Anticommuting sets for the transverse-field Ising model on a graph of six sites and seven bonds

Each site has a spin ½ with Pauli matrices X, Y, Z, and a string is a product of these. Enclose the lowest eigenvalue E₀ of
  (a) H = Z₁Z₂ + Z₂Z₃ + Z₂Z₄ + Z₂Z₅ + Z₃Z₅ + Z₄Z₅ + Z₅Z₆ − 3X₁ − 3X₂ − 3X₃ − 3X₄ − 3X₅ − 3X₆
  (b) H = Z₁Z₂ + Z₂Z₃ + 4Z₂Z₄ + Z₂Z₅ + 4Z₃Z₅ + Z₄Z₅ + Z₅Z₆ − X₁ − 3X₂ − 2X₃ − 2X₄ − 3X₅ − X₆

Bounds are rounded outwards (lower ones down, upper ones up). Percentages come from the rounded numbers as printed.

(a) Giving each term its own lowest eigenvalue, E₀ ≥ −25. These terms anticommute:
  Z₁Z₂ with X₁, X₂
  Z₂Z₃ with X₂, X₃
  Z₂Z₄ with X₂, X₄
  Z₂Z₅ with X₂, X₅
  Z₃Z₅ with X₃, X₅
  Z₄Z₅ with X₄, X₅
  Z₅Z₆ with X₅, X₆
A sum Σ aP of mutually anticommuting strings squares to Σ a², so it is at least −√(Σ a²). Splitting the terms into such groups,
  −3X₁ + Z₁Z₂ ≥ −√(9 + 1) = −√10
  −3X₂ + Z₂Z₃ ≥ −√(9 + 1) = −√10
  −3X₃ + Z₃Z₅ ≥ −√(9 + 1) = −√10
  −3X₄ + Z₂Z₄ ≥ −√(9 + 1) = −√10
  −3X₅ + Z₂Z₅ ≥ −√(9 + 1) = −√10
  −3X₆ + Z₅Z₆ ≥ −√(9 + 1) = −√10
  Z₄Z₅ ≥ −1
and E₀ ≥ −1 − 6√10 ≥ −19.9737.

Putting a = ⟨P⟩ gives Σ⟨P⟩² ≤ 1 on any such set. These inequalities can be added with weights, even where the sets overlap. The weighted sets
  5 × {Z₁Z₂, X₁}
  3 × {Z₂Z₃, X₂}
  1 × {Z₂Z₃, X₃}
  2 × {Z₂Z₄, X₂}
  2 × {Z₂Z₄, X₄}
  4 × {Z₂Z₅, X₅}
  4 × {Z₃Z₅, X₃}
  3 × {Z₄Z₅, X₄}
  1 × {Z₄Z₅, X₅}
  5 × {Z₅Z₆, X₆}
add up to 5⟨Z₁Z₂⟩² + 4⟨Z₂Z₃⟩² + 4⟨Z₂Z₄⟩² + 4⟨Z₂Z₅⟩² + 4⟨Z₃Z₅⟩² + 4⟨Z₄Z₅⟩² + 5⟨Z₅Z₆⟩² + 5⟨X₁⟩² + 5⟨X₂⟩² + 5⟨X₃⟩² + 5⟨X₄⟩² + 5⟨X₅⟩² + 5⟨X₆⟩² ≤ 30. By Cauchy–Schwarz, with each squared coupling divided by its coefficient in that sum,
  ⟨H⟩² ≤ 30·(1/5 + 1/4 + 1/4 + 1/4 + 1/4 + 1/4 + 1/5 + 9/5 + 9/5 + 9/5 + 9/5 + 9/5 + 9/5) = 747/2,
so E₀ ≥ −3√166/2 ≥ −19.3262.

For an upper bound, take these blocks side by side (unnormalized, with Z = 1 on ↑):
  4|↑↑↑⟩ + 5|↑↑↓⟩ + 6|↑↓↑⟩ + 5|↑↓↓⟩ + 5|↓↑↑⟩ + 6|↓↑↓⟩ + 5|↓↓↑⟩ + 4|↓↓↓⟩ on sites 1, 2 and 3, with ⟨X₁⟩ = ⟨X₃⟩ = 50/51, ⟨X₂⟩ = 49/51, ⟨Z₂⟩ = ⟨Z₃⟩ = 0, ⟨Z₁Z₂⟩ = ⟨Z₂Z₃⟩ = −10/51
  4|↑↑↑⟩ + 5|↑↑↓⟩ + 6|↑↓↑⟩ + 5|↑↓↓⟩ + 5|↓↑↑⟩ + 6|↓↑↓⟩ + 5|↓↓↑⟩ + 4|↓↓↓⟩ on sites 4, 5 and 6, with ⟨X₄⟩ = ⟨X₆⟩ = 50/51, ⟨Z₄⟩ = ⟨Z₅⟩ = 0, ⟨X₅⟩ = 49/51, ⟨Z₄Z₅⟩ = ⟨Z₅Z₆⟩ = −10/51
A term's mean is the product of its parts' means in the blocks. This gives ⟨H⟩ = −10/51 − 10/51 − 10/51 − 10/51 − 3·(50/51) − 3·(49/51) − 3·(50/51) − 3·(50/51) − 3·(49/51) − 3·(50/51) = −934/51 ≤ −18.3137.

Hence −19.3262 ≤ E₀ ≤ −18.3137, a gap of 5.5% of the trial energy's depth below the spectrum's mean (at 0). Numerically (uncertified) E₀ ≈ −18.5197, so the lower bound has 80% of the slack. In the numerical ground state the sets have Σ⟨P⟩² ≈ 1.00, 0.94, 0.97, 0.94, 0.97, 0.93, 0.97, 0.97, 0.94, 1.00. Equality in the bound would need, among other things, ⟨Z₂Z₅⟩ ≈ −0.39, ⟨Z₂Z₃⟩ ≈ −0.39 and ⟨Z₂Z₄⟩ ≈ −0.39, where that state has −0.09, −0.14 and −0.14.

(b) Term by term, E₀ ≥ −25. Grouping the terms,
  −X₁ + Z₁Z₂ ≥ −√(1 + 1) = −√2
  −3X₂ + 4Z₂Z₄ ≥ −√(9 + 16) = −5
  −2X₃ + Z₂Z₃ ≥ −√(4 + 1) = −√5
  −2X₄ + Z₄Z₅ ≥ −√(4 + 1) = −√5
  −3X₅ + 4Z₃Z₅ ≥ −√(9 + 16) = −5
  −X₆ + Z₅Z₆ ≥ −√(1 + 1) = −√2
  Z₂Z₅ ≥ −1
and E₀ ≥ −11 − 2√2 − 2√5 ≥ −18.3006.

The weighted sets
  2 × {Z₁Z₂, X₁}
  2 × {Z₂Z₃, X₂}
  4 × {Z₂Z₄, X₂}
  3 × {Z₂Z₄, X₄}
  2 × {Z₂Z₅, X₅}
  4 × {Z₃Z₅, X₃}
  3 × {Z₃Z₅, X₅}
  1 × {Z₄Z₅, X₄}
  1 × {Z₄Z₅, X₅}
  2 × {Z₅Z₆, X₆}
add up to 2⟨Z₁Z₂⟩² + 2⟨Z₂Z₃⟩² + 7⟨Z₂Z₄⟩² + 2⟨Z₂Z₅⟩² + 7⟨Z₃Z₅⟩² + 2⟨Z₄Z₅⟩² + 2⟨Z₅Z₆⟩² + 2⟨X₁⟩² + 6⟨X₂⟩² + 4⟨X₃⟩² + 4⟨X₄⟩² + 6⟨X₅⟩² + 2⟨X₆⟩² ≤ 24. By Cauchy–Schwarz,
  ⟨H⟩² ≤ 24·(1/2 + 1/2 + 16/7 + 1/2 + 16/7 + 1/2 + 1/2 + 1/2 + 9/6 + 4/4 + 4/4 + 9/6 + 1/2) = 2196/7,
so E₀ ≥ −17.7120.

For an upper bound, take these blocks side by side:
  2|↑↑↑⟩ + 3|↑↑↓⟩ + 5|↑↓↑⟩ + 2|↑↓↓⟩ + 2|↓↑↑⟩ + 5|↓↑↓⟩ + 3|↓↓↑⟩ + 2|↓↓↓⟩ on sites 1, 2 and 4, with ⟨X₁⟩ = 19/21, ⟨X₂⟩ = ⟨X₄⟩ = 16/21, ⟨Z₂⟩ = ⟨Z₄⟩ = 0, ⟨Z₁Z₂⟩ = −8/21, ⟨Z₂Z₄⟩ = −13/21
  2|↑↑↑⟩ + 2|↑↑↓⟩ + 5|↑↓↑⟩ + 3|↑↓↓⟩ + 3|↓↑↑⟩ + 5|↓↑↓⟩ + 2|↓↓↑⟩ + 2|↓↓↓⟩ on sites 3, 5 and 6, with ⟨X₃⟩ = ⟨X₅⟩ = 16/21, ⟨Z₃⟩ = ⟨Z₅⟩ = 0, ⟨X₆⟩ = 19/21, ⟨Z₃Z₅⟩ = −13/21, ⟨Z₅Z₆⟩ = −8/21
This gives ⟨H⟩ = −8/21 + 4·(−13/21) + 4·(−13/21) − 8/21 − 19/21 − 3·(16/21) − 2·(16/21) − 2·(16/21) − 3·(16/21) − 19/21 = −106/7 ≤ −15.1428.

Hence −17.7120 ≤ E₀ ≤ −15.1428, a gap of 17% of the trial energy's depth below the spectrum's mean (at 0). Numerically E₀ ≈ −15.3830, so the lower bound has 91% of the slack. In the ground state the sets have Σ⟨P⟩² ≈ 0.97, 0.63, 0.95, 0.93, 0.58, 0.93, 0.95, 0.60, 0.63, 0.97. Equality in the bound would need, among other things, ⟨Z₂Z₅⟩ ≈ −0.68, ⟨Z₂Z₄⟩ ≈ −0.77 and ⟨Z₃Z₅⟩ ≈ −0.77, where that state has 0.26, −0.66 and −0.66.